Bounds on the lowest ²Σ⁺ and ⁴Σ⁺ levels of three electrons on charges 3/2, 3/2, 1 and 3/2 (line, R = 1.5 bohr)

Three electrons move in the continuum around fixed point charges: X(1), X(2), X(3) and X(4) lie on a line in that order, with spacing R, where R = 1.5. In atomic units Ĥ = h₁ + h₂ + h₃ + 1/r₁₂ + 1/r₁₃ + 1/r₂₃, with h = −∇²/2 − (3/2)/r_X(1) − (3/2)/r_X(2) − 1/r_X(3) − (3/2)/r_X(4). Energies omit the Coulomb energy among the centres, 2·(3/2)/1.5 + (9/4)/1.5 + (3/2)/3 + (9/4)/3 + (9/4)/4.5 = 5.25. The point group is C∞v, of whose rotations about the z axis only multiples of 45° are used to sort the states. In each of the sectors ²Σ⁺ (totally symmetric) and ⁴Σ⁺, the levels are E₀ ≤ E₁ ≤ …, with each multiplet counted once. Enclose E₀.

Bounds are rounded outwards (lower ones and ρ down, upper ones up). Percentage gaps come from the printed numbers.

The simplest bound unites the centres. With the hydrogen-like g_A = −∇²/2 − 5.5/r_A, h = (3/11)g_X(1) + (3/11)g_X(2) + (2/11)g_X(3) + (3/11)g_X(4), so dropping the repulsion and filling each g's shells gives at least −34.03125 for doublets (1s² 2s) and −22.6875 for quartets (1s 2s 2p). The states of h below −0.82 are counted by the eigenvalues above 1 of its Birman–Schwinger kernel. Expanding that in 1540 Sturmians, with a bound on the rest, shows that eigenvalue number 24 is at most 0.978, so there are only 23: 9×σ + 5×π + 2×δ. Gaussian orbitals |i⟩ approximate those, and 3×σ + 2×π more allow for correlation. Bounds on their residuals prove h ≥ Σ eᵢ|i⟩⟨i| − 0.82(1 − P), where P projects on all 30. These are the main ones used below, with their radius about the centre of charge, their mean inverse distance from each kind of centre (which shows where they sit) and their e:

orbital | √⟨r²⟩ | ⟨1/r_X(1)⟩ | ⟨1/r_X(2)⟩ | ⟨1/r_X(3)⟩ | ⟨1/r_X(4)⟩ | e
1σ | 1.37 | 0.78 | 1.43 | 0.72 | 0.36 | −3.359
2σ | 2.00 | 0.57 | 0.55 | 0.93 | 0.98 | −2.838
3σ | 2.23 | 1.01 | 0.73 | 0.55 | 0.73 | −2.431
4σ | 2.23 | 0.56 | 0.78 | 0.86 | 0.78 | −1.832
1π | 2.0 | 0.45 | 0.62 | 0.55 | 0.36 | −1.824
5σ | 2.8 | 0.39 | 0.47 | 0.49 | 0.33 | −1.455
1δ | 3.0 | 0.32 | 0.39 | 0.37 | 0.30 | −1.157

Without repulsion a configuration has its bare energy, the sum of its e. Bazley's projection restores part of the repulsion: by Cauchy–Schwarz, 1/r₁₂ is at least the operator that is (Q r₁₂ Q)⁻¹ on a set Q of orbital pairs and 0 elsewhere. One use of it is to split Ĥ into pairs, as half the sum of hᵢ + hⱼ + 2/rᵢⱼ. Each term is then above −5.450 (³Σ⁺) as a triplet and −5.503 (¹Σ⁺) as a singlet. That gives (3/4)(−5.450 − 5.503) ≥ −8.215 for doublets, which have on average 3/2 pairs of each kind, and (3/2)(−5.450) ≥ −8.175 for quartets, whose three pairs are all triplets. With the three projected repulsions kept together, a state with an electron outside P is only known to lie above the other two electrons' bound plus that electron's −0.82. That is a ceiling on the bounds, at −5.993 − 0.82 = −6.813 for doublets and −5.804 − 0.82 = −6.624 for quartets. With all pairs in Q, the sectors with the lowest bounds are:

sector | lowest configuration | bare | configurations | E₀ ≥
²Σ⁺ | (1σ)² 2σ | −3.359 − 3.359 − 2.838 = −9.556 | 1306 | −7.972
²Π | (1σ)² 1π | −3.359 − 3.359 − 1.824 = −8.542 | 1743 | −6.944
²Δ | (1σ)² 1δ | −3.359 − 3.359 − 1.157 = −7.875 | 1082 | ceiling
²Σ⁻ | 1σ (1π)² | −3.359 − 1.824 − 1.824 = −7.007 | 734 | ceiling
⁴Σ⁺ | 1σ 2σ 3σ | −3.359 − 2.838 − 2.431 = −8.628 | 526 | −7.423
⁴Π | 1σ 2σ 1π | −3.359 − 2.838 − 1.824 = −8.021 | 805 | −6.801
⁴Δ | 1σ 2σ 1δ | −3.359 − 2.838 − 1.157 = −7.354 | 484 | ceiling
⁴Σ⁻ | 1σ (1π)² | −3.359 − 1.824 − 1.824 = −7.007 | 414 | ceiling

The next bare energies in ²Σ⁺ are (1σ)² 3σ at −9.149, 1σ (2σ)² at −9.035 and 1σ 2σ 3σ at −8.628. The next bare energies in ⁴Σ⁺ are 1σ 2σ 4σ at −8.029, 1σ 2σ 5σ at −7.652 and 1σ 3σ 4σ at −7.622. With Q limited to pairs of the lowest orbitals (34 s in all), the ceiling and the first two levels' bounds are:

orbitals | ²Σ⁺ ceiling | E₀ ≥ | E₁ ≥ | ⁴Σ⁺ ceiling | E₀ ≥ | E₁ ≥
2 | −6.869 | −8.481 | −8.263 | −6.651 | −8.263 | −7.664
3 | −6.853 | −8.048 | −7.866 | −6.636 | −7.649 | −7.501
4 | −6.846 | −8.024 | −7.670 | −6.629 | −7.453 | −7.265
7 | −6.836 | −8.013 | −7.663 | −6.628 | −7.450 | −6.991
12 | −6.835 | −8.007 | −7.656 | −6.627 | −7.448 | −6.904
23 | −6.829 | −7.997 | −7.646 | −6.626 | −7.436 | −6.798
26 | −6.823 | −7.988 | −7.637 | −6.624 | −7.427 | −6.770
30 | −6.813 | −7.972 | −7.629 | −6.624 | −7.423 | −6.760

For a normalized ψ of K symmetrized correlated Gaussians, λ = ⟨Ĥ⟩ is an upper bound and r = (Ĥ − λ)ψ is the residual. If λ < ρ ≤ E₁, then (Ĥ − E₀)(Ĥ − ρ) ≥ 0, which gives Temple's E₀ ≥ λ − ‖r‖²/(ρ − λ). Even with half its kinetic energy, h is certified to stay above −5. So with T the electrons' kinetic energy and any s > 0, Ĥ + c ≥ (T + s)/2 for c = 15 + s/2. Dividing the product by Ĥ + c discounts the residual's short wavelengths, and gives the weighted bound E₀ ≥ λ − μ(ρ + c)/(ρ − λ) for a certified μ ≥ 2⟨r|(T + s)⁻¹|r⟩. Both norms are rounded up far enough to cover the rounding of λ.

²Σ⁺ has ρ = −7.629, s = 2 and c = 16:

K | λ | ‖r‖² | μ | Temple's bound | weighted bound | seconds
4 | −7.673 | 4.78 | 0.335 | −116.4 | −71.407 | 0.3
8 | −7.789 | 3.66 | 0.176 | −30.7 | −16.998 | 0.8
16 | −7.856 | 2.98 | 0.0870 | −21.0 | −11.065 | 1.9
32 | −7.891 | 2.10 | 0.0411 | −15.91 | −9.205 | 4.9
64 | −7.906 | 1.42 | 0.0171 | −13.04 | −8.423 | 15
128 | −7.912 | 0.911 | 0.00550 | −11.14 | −8.075 | 56
256 | −7.9143 | 0.451 | 0.00154 | −9.50 | −7.9595 | 210

In the last row ρ − λ = 0.2853, so the weighted bound subtracts 0.00154·8.371/0.2853 ≤ 0.0452.

⁴Σ⁺ has ρ = −6.76, s = 5 and c = 17.5:

K | λ | ‖r‖² | μ | Temple's bound | weighted bound | seconds
4 | −7.204 | 4.85 | 0.198 | −18.2 | −11.994 | 0.4
8 | −7.287 | 3.95 | 0.125 | −14.79 | −9.835 | 0.8
16 | −7.350 | 3.15 | 0.0594 | −12.69 | −8.432 | 1.7
32 | −7.377 | 2.15 | 0.0231 | −10.87 | −7.780 | 4.6
64 | −7.387 | 1.17 | 0.00719 | −9.26 | −7.511 | 14
128 | −7.3902 | 0.632 | 0.00188 | −8.40 | −7.4223 | 55
256 | −7.39097 | 0.357 | 0.000440 | −7.957 | −7.39846 | 210

In the last row ρ − λ = 0.63097, so the weighted bound subtracts 0.000440·10.74/0.63097 ≤ 0.00749.

Here are the lower bounds together. In brackets is each one's gap to the best upper bound, relative to the ionization energy (the ion's ground energy, from a separate trial function, less this level's upper bound: −5.964 + 7.914 = 1.950 for ²Σ⁺) and the mean electron repulsion (1.178 for ⁴Σ⁺).

method | ²Σ⁺ | ⁴Σ⁺
united centres | −34.032 (1339%) | −22.688 (1299%)
bare | −9.556 (84%) | −8.628 (105%)
pairs | −8.215 (15%) | −8.175 (67%)
Bazley, 30 orbitals | −7.972 (3.0%) | −7.423 (2.7%)
Temple | −9.50 (81%) | −7.957 (48%)
weighted | −7.9595 (2.3%) | −7.39846 (0.64%)
E₀ ∈ | [−7.9595, −7.9143] | [−7.39846, −7.39097]

⁴Σ⁺ − ²Σ⁺ is in [0.51584, 0.56853], and the first row whose bound on ⁴Σ⁺ proves that order is "Bazley, 30 orbitals". Adding 5.25 for the centres puts ²Σ⁺ above −2.710, at least 0.665 above separated centres with one 1s electron on a charge 3/2, one 1s electron on another charge 3/2 and one 1s electron on another charge 3/2 (−9/8 − 9/8 − 9/8 = −3.375). Adding 5.25 for the centres puts ⁴Σ⁺ above −2.149, at least 1.226 above separated centres with one 1s electron on a charge 3/2, one 1s electron on another charge 3/2 and one 1s electron on another charge 3/2. The lowest doublet is ²Σ⁺, as the same methods give ²Π ≥ −6.944 and at least −6.813 in every other sector. The lowest quartet is ⁴Σ⁺, as the same methods give ⁴Π ≥ −6.801 and at least −6.624 in every other sector. The last trial functions have these means, which are not bounds (Σ runs over the electrons or their pairs, and equivalent centres are averaged):

state | kinetic energy | r₁₂ | Σ1/rᵢⱼ | Σ1/r_X(1) | Σ1/r_X(2) | Σ1/r_X(3) | Σ1/r_X(4)
²Σ⁺ | 3.326 | 2.73 | 1.448 | 2.182 | 2.861 | 2.095 | 2.019
⁴Σ⁺ | 4.039 | 3.07 | 1.178 | 2.353 | 2.537 | 2.051 | 2.147